Temple and Schur bounds for Cu₆ as a triangle with a dangling site on each vertex

All 6 sites are Cu²⁺ (s = 1/2). H = Σ J Sᵢ·Sⱼ over 6 bonds (model values, cm⁻¹):
J = 70 on 3–6
J = 60 on 1–4, 2–5
J = −10 on 1–2, 2–3
J = −8 on 1–3
Bound E(S), the lowest energy of total spin S, and find the ground state's spin.

Bounds are rounded outwards (lower ones down, upper ones up), and the terms of Schur's sum are rounded up. Errors and differences come from the printed numbers.

With S(…) summing spins, H is H₀ = 60 S₁·S₄ + 70 S₃·S₆ + 60 S₂·S₅ plus V = −10 S₁·S₂ − 8 S₁·S₃ − 10 S₂·S₃. If S(1,4), S(3,6), S(1,3,4,6) and S(2,5) have spins a, b, c and d, H₀ has Kambe's levels ε = 30 a(a+1) + 35 b(b+1) + 30 d(d+1) − 142.5. Piece by piece,
  −10 S₁·S₂ ≥ −10×(1/2)×(1/2) = −2.5
  −8 S₁·S₃ ≥ −8×(1/2)×(1/2) = −2
  −10 S₂·S₃ ≥ −10×(1/2)×(1/2) = −2.5
So V ≥ −2.5 − 2 − 2.5 = −7.

By Weyl, a sector's nth level is at least its nth ε − 7; ρ is this bound for n = 2. Its first Kambe state has ⟨H⟩ = η ≥ E, where each bond of V adds J × projection factors × the dot product of the groups it joins. V's squared elements w to other states follow from 6j symbols, and only nonzero ones are listed. Temple gives E ≥ η − Σw/(ρ − η) if η < ρ. The Schur complement gives E ≥ L if L < ρ and Σ w/(ε − 7 − L) ≤ η − L.

S = 0, 5 multiplets: (a, b, c, d) = (0, 0, 0, 0) at ε = −142.5, (1, 0, 1, 1) at −22.5, (1, 1, 0, 0) at −12.5, (0, 1, 1, 1) at −12.5, …
  η = −142.5 + 0 + 0 + 0 = −142.5, and ρ = −29.5.
  To (1, 0, 1, 1) at −22.5: w = 10²×3/16 = 18.75
  To (1, 1, 0, 0) at −12.5: w = 8²×3/16 = 12
  To (0, 1, 1, 1) at −12.5: w = 10²×3/16 = 18.75
  Temple: E ≥ −142.5 − 49.5/113 ≥ −142.939.
  Schur: L = −142.915 works, as 18.75/113.415 + 12/123.415 + 18.75/123.415 ≤ 0.1654 + 0.0973 + 0.152 = 0.4147 ≤ 0.415.

S = 1, 9 multiplets: (a, b, c, d) = (0, 0, 0, 1) at ε = −82.5, (1, 0, 1, 0) at −82.5, (0, 1, 1, 0) at −72.5, (1, 0, 1, 1) at −22.5, …
  η = −82.5 + 0 + 0 + 0 = −82.5. The lowest ε is degenerate, so Weyl's E ≥ −89.5 stands.

Diagonalization certifies −142.89079 ≤ E(0) ≤ −142.89078. Errors from that upper end, relative to η − E ≈ −142.5 + 142.89078 = 0.39078, with Schur and Ritz keeping the lowest Kambe states exactly:
  Weyl: ≥ −149.5 (1691%)
  Temple: ≥ −142.939 (12%)
  1 state: ≥ −142.915 (6.2%), ≤ −142.5 (100%)
  2 states: ≥ −142.909 (4.7%), ≤ −142.649 (62%)
  4 states: ≥ −142.89079 (<0.01%), ≤ −142.89078 (<0.01%)

For other spins Weyl gives E(2) ≥ −29.5 from (1, 0, 1, 1), E(3) ≥ 40.5 from (1, 1, 2, 1). So S = 0 is lowest, by between −89.5 + 142.89078 = 53.39078 and −82.5 + 142.89079 = 60.39079 cm⁻¹.